A one-dimensional complex ABC with contact forces

The real line holds one particle A of mass 2 and charge −1, one particle B of mass 9 and charge 1 and one particle C of mass 9 and charge 6. H = Σpᵢ²/2mᵢ + Σgᵢⱼδ(xᵢ − xⱼ) over three pairs (ħ = 1), with the charges' products g(AB) = −1, g(AC) = −6 and g(BC) = 6. Is ABC stable, and where is the bottom E of its spectrum?

Decimal bounds, including those on the binding energy, are rounded outwards (lower ones down, upper ones up). Percentages come from the printed bounds.

A pair of reduced mass μ has the cusp exp(−κ|x|), with κ = −μg: κ(AB) = 1 × 18/11 = 18/11, κ(AC) = 6 × 18/11 = 108/11 and κ(BC) = −6 × 9/2 = −27. So AB is bound at −½ × 18/11 × 1 = −9/11 and AC is bound at −½ × 108/11 × 6 = −324/11.

Hall–Post: the internal kinetic energy is the sum of the pairs' relative ones with weights (mᵢ + mⱼ)/20, and each weight divides that pair's energy. Dropping the BC repulsion leaves E ≥ −(9/11)/(11/20) − (324/11)/(11/20) = −6660/121 ≥ −55.0414.

Barta: E is at least the least Hψ/ψ of any positive ψ. The product ψ of the three cusps cancels every δ, and decays in each gap at the rate a = Σκ of the pairs spanning it. With vᵢ = −∂ᵢ ln ψ/mᵢ, the three orderings up to reflection have
ordering | a | v | Hψ/ψ = −Σ½mv²
ABC | 126/11, −189/11 | −63/11, 35/11, −21/11 | −3969/121 − 11025/242 − 3969/242 = −11466/121
ACB | 126/11, −279/11 | −63/11, 45/11, −31/11 | −3969/121 − 18225/242 − 8649/242 = −17406/121
BAC | −279/11, −189/11 | 31/11, −45/11, −21/11 | −8649/242 − 2025/121 − 3969/242 = −8334/121
The least value, in ACB, proves E ≥ −17406/121 ≥ −143.8513. The rate between B and AC is −279/11, so ψ is not normalizable and is no trial state.

The v need not be a gradient. Squaring ∂ᵢ + mᵢvᵢ proves E ≥ −max Σ½mv² whenever the separation speeds of two neighbours, before and after their exchange, add up to at least −2g: 2 for AB, 12 for AC and −12 for BC. The optimum rounds to this, with v reversed and negated in mirror images.
ordering | v | Σ½mv²
ABC | −4.98, 1.1, 0 | 30.2454
ACB | −4.98, 1.1, 0 | 30.2454
BAC | −0.42, −4.5, 1.42 | 30.1176
In ACB, for instance, AC has 6.08 + 5.92 = 12 with CAB and CB has −1.1 − 1.1 = −2.2 with ABC. Hence E ≥ −30.2454.

For an upper bound, let the rate in a gap depend freely on the two groups that it separates: a = 9.8 for A–BC, 0.01 for B–AC and 9.8 for C–AB.
ordering | probability, rounded to sum to 1 | v | Σ½mv² | contacts Σga
ABC | 0.0006 | −4.9, 0, 49/45 | 29.35 | −9.8 + 58.8 = 49
ACB | 0.4997 | −4.9, 979/900, 1/900 | 29.33 | −58.8 + 0.06 = −58.74
BAC | 0.4997 | −1/900, −4.895, 49/45 | 29.30 | −0.01 − 58.8 = −58.81
The unrounded entries give E ≤ −29.4043, and sums of 3, 8 and 24 such functions give −29.4544, −29.4544 and −29.4545 (0.32 s).

Against E ≤ −324/11, the energy of separated fragments, relative gaps are 87% for Hall–Post, 388% for Barta and 2.5% for the unrounded v, whose bound is −30.1975 (6 ms). Dropping the BC repulsion lowers that to −31.651.

Thresholds are −324/11 for B + AC, −9/11 for C + AB and 0 for A + BC. The upper bound is not below the value for B + AC, so stability is left open, but the binding energy cannot exceed 0.7430.